Bosons with density-assisted hopping on the body-centred cubic lattice at filling 1/2

Each site of the infinite body-centred cubic lattice holds any number of bosons, n = b†b. A site has 8 neighbours.
H = −Σ_⟨ij⟩ K_ij + Σ u_i, with K_ij = b_i†b_j + 0.2b_i†(n_i + n_j)b_j + h.c. and u = 8n(n − 1).
Bound e, the lowest energy per site at mean density ⟨n⟩ = 1/2.

Bounds are rounded outwards (lower ones down, upper ones up). Gaps come from the printed numbers.

Anderson's bound writes H as a sum of overlapping cluster Hamiltonians h, each at least its lowest level. A chemical potential handles the density: replacing u by v = u + 5n shifts e by 2.5. Each h conserves N = Σ n, so small N can be diagonalized (levels at or near the minimum are rounded down, to certified floors). For the tail of large N, h is bounded by a sum of one-site floors, since K_ij ≤ κ_i + κ_j with κ = 0.8n + 0.4n².
A bond has h = −K₁₂ + (1/8)(v₁ + v₂). On |1, 1⟩, |2, 0⟩ (symmetrized) it is [5/4, −2.4; −2.4, 13/4]. For N = 0…3 the lowest levels are 0, −0.3751, −0.35, 0.299. For whole n the floor is 0.6n² − 1.175n ≥ 0.7n − 1.35 on each end, so h ≥ 0.7N − 2.7, which is at least 0.1 from N = 4 on. So e ≥ −2.5 + 4 × (−0.3751) ≥ −4.001.

For the star of bonds around a site, let h be 0.52u + 2.78n at the centre, plus the mean of 0.48u + 2.74n − 4K over its 8 neighbours. For N = 0…8 the lowest levels are 0, −0.306, −0.519, −0.655, −0.7228, −0.7231, −0.655, −0.516, −0.3, and none is below −0.004 from there to N = 18. For whole n the floor is 2.56n² − 4.58n ≥ 0.7n − 2.72 on the centre and 0.28n² − 0.5375n ≥ 0.7n − 1.355 on each of 8 tips, so h ≥ 0.7N − 13.56, which is at least −0.26 from N = 19 on. The stars add up to H with u replaced by u + 5.52n, so e ≥ −2.76 − 0.7231 ≥ −3.484.

Trial states bound e from above. The best Gutzwiller product of one-site states that was found has probabilities P(0), P(1), … ≈ 0.551, 0.400, 0.047, 0.002, <0.001, … with |⟨b⟩| = 0.68. From its unrounded amplitudes, on-site energy 0.856 and hopping −4.209 give e ≤ −3.353. Products of clusters of 2 sites, holding 1/8 of the bonds, give −3.355. Those of 4 sites, holding 1/4 of the bonds, give −3.357.

In the table, a cluster's bonds first have equal weights within a class, each with its share of its ends. Then each u, n and bond gets its own weight. The chemical potential is optimized for every entry. Sectors up to the listed N are certified one by one, on symmetric states, which hold the lowest level by Perron–Frobenius. Gaps from the reweighted bounds to −3.357 are relative to T = 4.20, the size of the hopping energy in the cluster product.
clusters | sites | N ≤ | states in the largest sector | e ≥ (equal) | e ≥ (reweighted) | gap | seconds
bonds | 2 | 24 | 13 | −4.001 | −4.001 | 15% | 0.08
4-rings | 4, 4 | 8 | 29 | −3.677 | −3.677 | 7.6% | 0.1
stars | 9 | 17 | 1025 | −3.484 | −3.483 | 3.0% | 0.7

For the stars, leaving the weights of n or of u unoptimized gives −3.483 or −3.484. With all weights free, also making equivalent sites agree on every P(n) up to n = 4 adds nothing visible. Thus −3.483 ≤ e ≤ −3.357.

With the hopping scaled by s, using reweighted stars:
s | e ≥ | Gutzwiller e ≤ | its largest |⟨b⟩|
1/4 | −0.668 | −0.597 | 0.58
1/2 | −1.508 | −1.392 | 0.63
3/4 | −2.462 | −2.330 | 0.66
5/4 | −4.545 | −4.427 | 0.69
As e is concave in s, the true hopping energy at s = 1 is at least (−4.545 + 3.357)/0.25 = −4.752 and at most (−3.357 + 1.508)/0.5 = −3.698.